Is Seidl's plan optimal for three particles with a Lorentzian repulsion?

On a continuous line, the unit cells from x = 0 to 9 have constant densities ρ = A 0.3, B 0.5, C 0.4, D 0.3, E 0.4, F 0.5, G 0.3, H 0.2, J 0.1. Pairs at distance d repel with w = 20.25/(d² + 20.25). V is the least mean repulsion of any plan, a joint distribution of the 3 positions with density ρ.

Bounds on V are rounded outwards (lower ones down, upper ones up), and percentages come from the printed numbers. Numbers after “at least” are rounded down, and those after “within” up, as is the constant κ.

With ∫xρ = 11.8 and ∫x²ρ = 62.000, the mean d² of a pair is at most (62.000 − 139.24/3) ≈ 15.59, which would need a fixed centre of mass. As w is falling and convex in d², V ≥ 1.695.

The running totals of ρ are 0.3, 0.8, 1.2, 1.5, 1.9, 2.4, 2.7, 2.9, 3. Seidl's plan puts particles where they reach t, t + 1 and t + 2, for t uniform in (0, 1), moving linearly through
t | positions | repulsion, at the unrounded positions
0 | 0, 2.5, 5.2 | 1.928
0.2 | 0.67, 3, 5.6 | 1.992
0.3 | 1, 3.33, 5.8 | 2.025
0.4 | 1.2, 3.67, 6 | 2.025
0.5 | 1.4, 4, 6.33 | 1.992
0.7 | 1.8, 4.5, 7 | 1.928
0.8 | 2, 4.75, 7.5 | 1.857
0.9 | 2.25, 5, 8 | 1.800
1 | 2.5, 5.2, 9 | 1.643
Integrating over t gives V ≤ 1.932096. The plan would be optimal if w were convex in d, but w is concave below d ≈ 2.60. The tangent at d = 4.5 stays under w down to 0, and using it on that stretch makes w convex and gives V ≥ 1.854288. The two differ because neighbours come within 2.34.

A plan on cell centres becomes a continuous one, with the same distances, when all particles slide together across their cells. This one gives V ≤ 1.926:
probability | cells | d | repulsion, rounded
0.3 | AEF | 4, 5, 1 | 0.559 + 0.448 + 0.953 = 1.960
0.3 | BDG | 2, 5, 3 | 0.835 + 0.448 + 0.692 = 1.975
0.1 | BEJ | 3, 7, 4 | 0.692 + 0.292 + 0.559 = 1.543
0.1 | BFF | 4, 4, 0 | 0.559 + 0.559 + 1.000 = 2.118
0.2 | CCH | 0, 5, 5 | 1.000 + 0.448 + 0.448 = 1.896

For a lower bound, take any plan and round each coordinate up or down at random, independently and without bias, to a mesh of spacing h. That adds a variance of h²/6 on average, so if w″ ≤ κ the repulsion rises by at most κh²/6 for each pair, or κh²/2 in all. Here w″ peaks at d² = 20.25, and κ = 0.0247 suffices. Whatever the plan, each cell's weight goes equally to its ends, giving node occupations m. So for any potential u on the nodes, the rounded plan costs at least the mesh bound, Σmu + min(repulsion − Σu), minimized over all their configurations. For h = 1, with an optimal u rounded:
x = 0, 1, 2, 3, 4, 5, 6, 7, 8, 9: m = 0.15, 0.4, 0.45, 0.35, 0.35, 0.45, 0.4, 0.25, 0.15, 0.05; u = 0.287, 0.51, 0.732, 0.804, 0.812, 0.796, 0.638, 0.408, 0.195, 0
Rounded down, Σmu is 1.8867 and the minimum is 0.0146, with particles at 1, 4 and 7.

Finer meshes, with upper bounds from sliding plans across cells of side h (the best of which stands for V in gap/V), give
h | nodes | mesh bound | κh²/2, rounded up | V ≥ | V ≤ | gap/V | time
1 | 10 | 1.901 | 0.013 | 1.888 | 1.926 | 2.0% | 0.02 s
1/2 | 19 | 1.9100 | 0.0031 | 1.9069 | 1.9157 | 0.46% | 0.01 s
1/4 | 37 | 1.91198 | 0.00078 | 1.91120 | 1.91344 | 0.12% | 0.03 s
1/8 | 73 | 1.91245 | 0.00020 | 1.91225 | 1.91285 | 0.031% | 0.09 s
1/16 | 145 | 1.912593 | 0.000049 | 1.912544 | 1.912687 | 0.0075% | 0.5 s
1/32 | 289 | 1.912626 | 0.000013 | 1.912613 | 1.912649 | 0.0019% | 3 s

In the finest mesh plan, particles can coincide, and the centre of mass has variance 0.26, against 0.67 in Seidl's. A particle's mean distance to its nearest neighbour, by its cell, is (uncertified)
cell | A | B | C | D | E | F | G | H | J
Seidl's plan | 2.39 | 2.59 | 2.58 | 2.34 | 2.55 | 2.59 | 2.39 | 2.75 | 3.40
mesh plan | 3.45 | 2.85 | 0.51 | 2.30 | 1.85 | 1.01 | 3.44 | 3.56 | 4.02

The best of these bounds are 1.912613 ≤ V ≤ 1.912649, so Seidl's plan is too high by at least 1.0%. Changing the range in w = s/(d² + s), and taking the better of the mesh h = 1/16 and the bounds from Seidl's plan:
s | V ≥ | V ≤ | Seidl's plan | which is
2.25 | 0.5850 | 0.5851 | 0.5851 | optimal, as the tangent at d = 1.5 leaves w unchanged at all its distances
6.25 | 1.15751 | 1.15763 | 1.15763 | within 0.011%, but not proved optimal
49 | 2.3628 | 2.3630 | 2.4034 | too high by at least 1.7%
182.25 | 2.7767 | 2.7768 | 2.7992 | too high by at least 0.80%